Band minimum with Raman-type spin–orbit coupling, in a rectangular lattice with plane group p2mg

A spin-½ particle in the infinite plane has H = p² + 1.5 p₁σy + σz + V, where p₁ and p₂ are the components of −i∇ along ∇x and across it (on the side of ∇y), and

V = 0.6 C₁ − 0.5 C₂
C₁ = cos y
C₂ = sin x sin y

The coordinates are the phases bᵢ·r of the cell's reciprocal basis, so ∇² = ∂x² + 1.5∂y², with energies in units of ħ²b₁²/2m. Reciprocal vectors G = (h, j) have integer entries, and |G|² = h² + 1.5j². Bound its least energy E₁ over all Bloch vectors.

Bounds are rounded outwards (lower ones down, upper ones up), and squared distances are rounded up. Percentages come from the printed numbers.

Term by term V ≥ −(0.6×1 + 0.5×1) = −1.1, and subdividing the cell proves V ≥ v = −0.782. First bound E₀, the least energy of p² + V, whose eigenfunction is positive and so fully symmetric.

function | t = p² | mean square
f₁ = 1 | 0 | 1
f₂ = cos y | 1.5 | 1/2
f₃ = sin x sin y | 2.5 | 1/4
f₄ = cos 2y | 6 | 1/2
f₅ = sin x sin 2y | 7 | 1/4

C₁f₁ = f₂
C₂f₁ = f₃
Vf₁ = 0.6 f₂ − 0.5 f₃
C₁f₂ = (1/2) f₁ + (1/2) f₄
C₂f₂ = (1/2) f₅
Vf₂ = 0.3 f₁ + 0.3 f₄ − 0.25 f₅

Orthogonal to f₁ and f₂, p² + V ≥ t + v ≥ 2.5 − 0.782 = 1.718. So E = −0.145 is a lower bound if the Schur complement of p² + V − E on f₁ and f₂ is nonnegative. Each other function lowers that by at most the product of its couplings over t + v − E, which leaves [[a, b], [b, c]], with
a = 0.145 − 0.0625/1.863 ≥ 0.1114
c = 0.8225 − 0.045/5.363 − 0.015625/6.363 ≥ 0.8116
b = 0.3
As a > 0 and ac ≥ b², E₀ ≥ −0.145. From above, f₁ + u f₂ has energy (0.6 u + 0.75 u²)/(1 + 0.5 u²), and u = −0.37 gives E₀ ≤ −0.111. More functions give −0.136 ≤ E₀ ≤ −0.135.

Without V the least energy is min [p² − √(2.25 p² + 1)] = −145/144, so E₁ ≥ −1.79. Multiplying the minimizing spinor plane wave by that eigenfunction gives E₁ ≤ E₀ − 145/144 ≤ −1.14. Completing squares, H = (p₁ + 0.75σy)² + p₂² − 0.5625 + 1σz + V. A gauge field, even a matrix one, can't bring the kinetic energy below that of the spinor's modulus, so this diamagnetic inequality gives E₁ ≥ E₀ − 0.5625 − 1 ≥ −1.70. Or give a share s of p² to the spin terms and the rest to V, and add the two parts' least energies. These rows include the best of s = 0.1, 0.2, …, 0.9:

s | spin part ≥ | lattice part ≥ | E₁ ≥
0.5 | −1.35 | −0.24 | −1.59
0.7 | −1.12 | −0.32 | −1.44
0.9 | −1.03 | −0.48 | −1.51

V's symmetries, with the spin turned to match and time reversed for each reflection, leave 1/4 of the zone, a quadrilateral with corners Γ = (0, 0), X = (1/2, 0), Y = (0, 1/2) and S = (1/2, 1/2). Keep 82 spinor waves, and use H ≥ p² − 1.5 |p| − 1.782 on the rest, with |p| ≥ |G| − max |k|, in a Schur complement at energy 0.7, to get a lower matrix. Cut the domain into cells, and let μ be the lower matrix's least eigenvalue at k, which is at most the lowest band there. For any point c, μ − |k − c|² is concave in k, so its least value at the corners bounds the whole cell. With rounded entries, eight triangles give E₁ ≥ −1.17:

corners | μ there | c | squared distance to c | least difference
Γ, (0, 1/4), (1/4, 1/4) | −1.15, −1.08, −1.09 | (0.08, 0.08) | 0.02, 0.05, 0.08 | −1.17
Γ, (1/4, 0), (1/8, 1/8) | −1.15, −1.15, −1.13 | (0.12, 0) | 0.02, 0.02, 0.03 | −1.17
(0, 1/4), Y, (1/4, 1/4) | −1.08, −1.00, −1.09 | (0.15, 0.27) | 0.03, 0.11, 0.02 | −1.11
(1/8, 1/8), (1/4, 0), (1/4, 1/4) | −1.13, −1.15, −1.09 | (0.24, 0.05) | 0.03, 0.01, 0.07 | −1.16
(1/4, 0), X, (1/4, 1/4) | −1.15, −1.14, −1.09 | (0.36, 0.05) | 0.02, 0.03, 0.08 | −1.17
(1/4, 1/4), Y, S | −1.09, −1.00, −0.99 | (0.24, 0.33) | 0.01, 0.11, 0.12 | −1.11
(1/4, 1/4), X, (1/2, 1/4) | −1.09, −1.14, −1.08 | (0.41, 0.09) | 0.07, 0.03, 0.05 | −1.17
(1/4, 1/4), (1/2, 1/4), S | −1.09, −1.08, −0.99 | (0.36, 0.25) | 0.02, 0.02, 0.12 | −1.11

Ritz's value at (5/16, 0), found by the bisection below, gives E₁ ≤ −1.14639. The slack is the distance to the best upper bound, as a share of E₀ − E₁ ≈ 1.01. Now bisect the worst cell repeatedly, each half keeping its parent's bound if that is better. Here the corner values and distances aren't rounded.

method | E₁ ≥ | slack | time
diamagnetic | −1.70 | 55% | –
sharing, s = 0.7 | −1.44 | 29% | –
two triangles | −1.236 | 8.9% | 14 ms
eight triangles | −1.161 | 1.4% | 90 ms
30 triangles | −1.14667 | 0.028% | 0.4 s

So −1.14667 ≤ E₁ ≤ −1.14639. At Γ the band is at least −1.1406, so the minimum isn't there. The spin terms gain between 1.00 and 1.01 times what they do without V. At other couplings:

spin–orbit terms times | E₀ − E₁ | without V | a near-best k
0.5 | [1.00, 1.01] | 1.00 | (0, 0)
1 | [1.01, 1.02] | 1.01 | (0.31, 0)
1.5 | [1.47, 1.48] | 1.46 | (0, 0)